Ising square pyramid of five spins with a uniform cavity mode

With Pauli matrices X, Y, Z, and no cut-off on the quanta, whose energy is the unit,
H = h + a†a + gV(a + a†), g = 0.2,
h = 0.25(Z₁ + Z₂ + Z₃ + Z₄ + Z₅) + Z₁Z₂ + Z₁Z₃ + Z₁Z₄ + Z₁Z₅ + Z₂Z₃ + Z₂Z₅ + Z₃Z₄ + Z₄Z₅,
V = X₁ + X₂ + X₃ + X₄ + X₅.
Enclose the lowest energy E.

Bounds, which may include a small safety margin, are rounded outwards (lower ones down, upper ones up). Gaps come from the printed numbers.

h has the lowest level −4.250. With |A|² = A†A, dropping |a + gV|² leaves h − 0.04V² ≥ −4.480, where
V² = 5 + 2(X₁X₂ + X₁X₃ + X₁X₄ + X₁X₅ + X₂X₃ + X₂X₄ + X₂X₅ + X₃X₄ + X₃X₅ + X₄X₅).
The bound ignores the commutators
C = [h, V] = 0.5i(Y₁ + Y₂ + Y₃ + Y₄ + Y₅) + 2i(Y₁Z₂ + Z₁Y₂ + Y₁Z₃ + Z₁Y₃ + Y₁Z₄ + Z₁Y₄ + Y₁Z₅ + Z₁Y₅ + Y₂Z₃ + Z₂Y₃ + Y₂Z₅ + Z₂Y₅ + Y₃Z₄ + Z₃Y₄ + Y₄Z₅ + Z₄Y₅),
D = [V, C] = −Z₁ − Z₂ − Z₃ − Z₄ − Z₅ + 8(Y₁Y₂ − Z₁Z₂ + Y₁Y₃ − Z₁Z₃ + Y₁Y₄ − Z₁Z₄ + Y₁Y₅ − Z₁Z₅ + Y₂Y₃ − Z₂Z₃ + Y₂Y₅ − Z₂Z₅ + Y₃Y₄ − Z₃Z₄ + Y₄Y₅ − Z₄Z₅),
C†C = 65.25 + 8Z₁ + 6(Z₂ + Z₃ + Z₄ + Z₅) + 8(X₁X₂ + X₁X₃ + X₁X₄ + X₁X₅ + X₂X₃ + Z₂Z₃ + X₂X₅ + Z₂Z₅ + X₃X₄ + Z₃Z₄ + X₄X₅ + Z₄Z₅) + 16.5(Y₁Y₂ + Y₁Y₃ + Y₁Y₄ + Y₁Y₅) + 16(Z₁Z₂ + Z₁Z₃ + Z₁Z₄ + Z₁Z₅) + 8.5(Y₂Y₃ + Y₂Y₅ + Y₃Y₄ + Y₄Y₅) + 24.5(Y₂Y₄ + Y₃Y₅) + 24(Z₂Z₄ + Z₃Z₅) + 4(Y₁Y₂Z₃ + Y₁Z₂Y₃ + Z₁Y₂Y₃ + Z₁Y₂Y₄ + Y₁Y₂Z₅ + Y₁Z₂Y₅ + Z₁Y₂Y₅ + Y₁Y₃Z₄ + Y₁Z₃Y₄ + Z₁Y₃Y₄ + Z₁Y₃Y₅ + Y₁Y₄Z₅ + Y₁Z₄Y₅ + Z₁Y₄Y₅ + Y₂Z₃Y₄ + Z₂Y₃Y₅ + Y₂Y₄Z₅ + Y₃Z₄Y₅) + 2(Y₁Y₂Z₄ + Y₁Z₂Y₄ + Y₁Y₃Z₅ + Y₁Z₃Y₅ + Y₂Y₃Z₄ + Z₂Y₃Y₄ + Y₂Y₃Z₅ + Y₂Z₃Y₅ + Y₂Z₄Y₅ + Z₂Y₄Y₅ + Y₃Y₄Z₅ + Z₃Y₄Y₅) + 8(Y₁Y₂Z₃Z₄ + Y₁Z₂Z₃Y₄ + Z₁Y₂Y₃Z₄ + Z₁Z₂Y₃Y₄ + Y₁Z₂Y₃Z₅ + Y₁Z₂Z₃Y₅ + Z₁Y₂Y₃Z₅ + Z₁Y₂Z₃Y₅ + Y₁Y₂Z₄Z₅ + Y₁Z₂Y₄Z₅ + Z₁Y₂Z₄Y₅ + Z₁Z₂Y₄Y₅ + Y₁Y₃Z₄Z₅ + Y₁Z₃Z₄Y₅ + Z₁Y₃Y₄Z₅ + Z₁Z₃Y₄Y₅ + Y₂Y₃Z₄Z₅ + Y₂Z₃Z₄Y₅ + Z₂Y₃Y₄Z₅ + Z₂Z₃Y₄Y₅) + 16(Y₁Z₂Y₃Z₄ + Z₁Y₂Z₃Y₄ + Y₁Y₂Z₃Z₅ + Z₁Z₂Y₃Y₅ + Y₁Z₂Z₄Y₅ + Z₁Y₂Y₄Z₅ + Y₁Z₃Y₄Z₅ + Z₁Y₃Z₄Y₅ + Y₂Z₃Y₄Z₅ + Z₂Y₃Z₄Y₅).

Eigenstates have ⟨[H, Va]⟩ = ⟨(C − V)a − gV²⟩ = 0. Adding cg times this and its adjoint turns the square into |a + g(1 − c)V − gcC|², and leaves h − g²[(1 + c²)V² − c(1 − c)D + c²C†C]. Its lowest level, a lower bound on E for any c, is at least −4.419 at c = 0.05, −4.382 at 0.1, −4.369 at 0.15, −4.380 at 0.2 and −4.416 at 0.25 (near the best of eleven values tried, 20 ms in all). For c = 0.15 the operator is
h − 0.0409V² + 0.0051D − 0.0009C†C.

The adiabatic bound works with the coordinate q = (a + a†)/2 instead. The zero-point energy of an oscillator of frequency κ gives a†a ≥ (1 − κ²)q² − (1 − κ)/2, and what is left can be minimized at each q. The lowest level of h + 0.4qV is concave in q, so it lies above its chords, and its slope is at most 2 in size. At q = 0, ±0.2, …, ±1.2 it is at least −4.251, −4.27, −4.328, −4.418, −4.535, −4.679, −4.847. With κ = 0.65 the worst piece is −4.251 − 0.095q + 0.5775q² − 0.175, at q ≈ 0.082, so E ≥ −4.430. A finer and wider grid gives −4.385 at κ = 0.75, and a coherent state at q = 0 gives E ≤ −4.249.

Ritz gives −4.3125 with 1 quantum, −4.3201 with 2 and −4.321195 with 4. From below, E ≥ x if every 32×32 pivot Fₙ = h + n − x − (n + 1)g²VFₙ₊₁⁻¹V is positive, where a completed square shows Fₙ ≥ n/2 for large n. With that and Ritz at 16 quanta, E is in [−4.3212079, −4.3212078] (60 ms). Relative to the shift from h's level (≈ 0.0712) the gaps are 223% (square), 67% (commutator) and 90% (adiabatic).

uncertified means | h | V² | D | C†C
lowest level at c = 0 | −4.22 | 6.60 | 36.80 | 74.77
at c = 0.15 | −4.23 | 6.16 | 35.17 | 74.34
Ritz state, with ⟨a†a⟩ ≈ 0.042 | −4.20 | 5.74 | 33.98 | 76.22

As g varies, with the lower bounds on the left:
g | square | commutator (c) | adiabatic (κ) | E | coherent state
0.05 | −4.263 | −4.257 (0.15) | −4.260 (0.985) | [−4.254, −4.253] | −4.249
0.1 | −4.302 | −4.277 (0.15) | −4.284 (0.94) | [−4.266, −4.265] | −4.249
0.15 | −4.372 | −4.313 (0.15) | −4.326 (0.85) | [−4.288, −4.287] | −4.249
0.2 | −4.480 | −4.369 (0.15) | −4.385 (0.75) | [−4.322, −4.321] | −4.249
0.3 | −4.887 | −4.604 (0.15) | −4.610 (0.4) | [−4.463, −4.462] | −4.257
0.4 | −5.800 | −5.377 (0.1) | −5.523 (0.1) | [−5.132, −5.131] | −5.041